Closed-form bounds for [5]dendralene in the Hubbard model

The molecule is C₁₀H₁₂, with the SMILES C=CC(=C)C(=C)C(=C)C=C. Its 10 carbons, numbered in that order, have one π orbital each, and the nine bonds are 1–2–3–4, 5–6, 7–8, 9–10, 3–5, 5–7 and 7–9. The Hamiltonian is H = −t Σ hᵢⱼ + U Σ nᵢ↑nᵢ↓, where hᵢⱼ = Σσ (c†ᵢσ cⱼσ + h.c.) hops along a bond. Here t = 1 and U = 2, so energies are in units of t.

We bracket E₀, the lowest energy of this finite lattice model with 10 π electrons, from the bond graph and its spectrum. Working figures are rounded, while bounds come from interval arithmetic.

Bounds are rounded outwards (lower ones down, upper ones up), and working figures to the nearest. Gaps and percentages come from the printed bounds, and a percentage after “at least” is rounded down.

The graph is bipartite, with the five atoms 1, 3, 6, 7 and 10 on one sublattice and five on the other, so by Lieb's theorem the ground state has spin 0. Its adjacency matrix A has no zero eigenvalues, and the eigenvalues are ±x, where y = x² solves y⁵ − 9y⁴ + 25y³ − 25y² + 9y − 1 = 0. So x = 2.1889, 1.6180, 1, 0.6180 and 0.4569. Dropping the repulsion gives E₀ ≥ −2Σx ≥ −11.764.

Langer and Mattis's bound splits H − 5 by spin, into two copies of Tσ + 0.5Σsᵢ(nᵢσ − ½), where Tσ is one spin's hopping and sᵢ = 2nᵢ,−σ − 1 = ±1 is conserved. With s the diagonal matrix of those signs, each is at least −½tr√(A² + 0.25 − 0.5(As + sA)). Changing sign on one sublattice reverses only the last term, so by concavity it can be dropped:
E₀ ≥ 5 − tr√(A² + 0.25) ≈ 5 − 2(2.2453 + 1.6935 + 1.1180 + 0.7949 + 0.6773) = −8.0580, and the certified bound is E₀ ≥ −8.059.

Counting closed walks avoids the eigenvalues. From tr A² = 18, Jensen's inequality gives E₀ ≥ 5 − 10√(9/5 + 0.25) ≥ −9.318. The graph has nine bonds, 11 two-bond paths, 12 three-bond paths and three three-armed stars, so tr A⁴ = 2×9 + 4×11 = 62 and tr A⁶ = 2×9 + 12×11 + 6×12 + 12×3 = 258. The Gauss rule with these moments of y = x² has nodes at the roots of 37y² − 183y + 100, 0.6256 and 4.3204, with weights 6.8214 and 3.1786. It can only overestimate √(y + 0.25), whose fourth derivative is negative, so E₀ ≥ −8.179, which recovers 90% of the 1.259 that Jensen lost.

For upper bounds, let the two spins fill the negative levels of −A with opposite staggered potentials ±Δ. At Δ = 0.4, with ω = √(x² + Δ²), each eigenvalue ±x contributes −x²/ω to the hopping energy and Δ/ω to the total staggered moment.

x | eigenvalues | ω | x²/ω | Δ/ω
2.1889 | 2 | 2.225 | 2.153 | 0.180
1.6180 | 2 | 1.667 | 1.570 | 0.240
1.0000 | 2 | 1.077 | 0.929 | 0.371
0.6180 | 2 | 0.736 | 0.519 | 0.543
0.4569 | 2 | 0.607 | 0.344 | 0.659

The hopping energy is −11.030, and the moment per atom is m = 0.3986. Each atom's double occupancy is (1 − mᵢ²)/4, and uneven moments only lower the total, so this spin-density wave's repulsion is at most 5(1 − m²) ≈ 4.206, and E₀ ≤ −6.824. A self-consistent unrestricted determinant reaches −6.881, with |n↑ − n↓| = 0.59 (4, 8), 0.58 (6), 0.47 (1, 10), 0.32 (2, 9) and 0.30 (3, 5, 7) on the atoms in brackets.

The free determinant Φ can also be mixed with Σ(nᵢ↑ − ½)(nᵢ↓ − ½)Φ. Φ's bond orders pᵢⱼ = (sign A)ᵢⱼ are 0.907 (1–2), 0.413 (2–3), 0.825 (3–4), 0.378 (3–5) and 0.837 (5–6) up to symmetry. Before rounding, they have Σp⁴ = 2.9673 over all pairs and Σp³ = 3.4492 over bonds. By Wick's theorem the new state has norm² v = (10 + 2×2.9673)/16 = 0.9959, and lies (11.7636 + 2×3.4492)/(4v) = 4.6847 above Φ. This two-state mixture has about −6.7636 + 2.34235 − √(2.34235² + 4v), and gives E₀ ≤ −7.498.

With the two-state mixture, −8.059 ≤ E₀ ≤ −7.498, a gap of 7.5% of that state's binding energy from separate atoms. A Lanczos vector over 63,504 determinants reaches −7.724, so at least 40% of that gap is on the upper side. The ground state is also a trial state at any other U′, with energy E₀ + (U′ − 2)D, where D = Σ⟨nᵢ↑nᵢ↓⟩. Langer and Mattis's bound is −9.618 at U′ = 1 and −6.418 at U′ = 3.5, so (−6.418 + 7.724)/1.5 ≤ D ≤ (−7.724 + 9.618)/1. The mean double occupancy D/10 therefore lies between 0.087 and 0.190.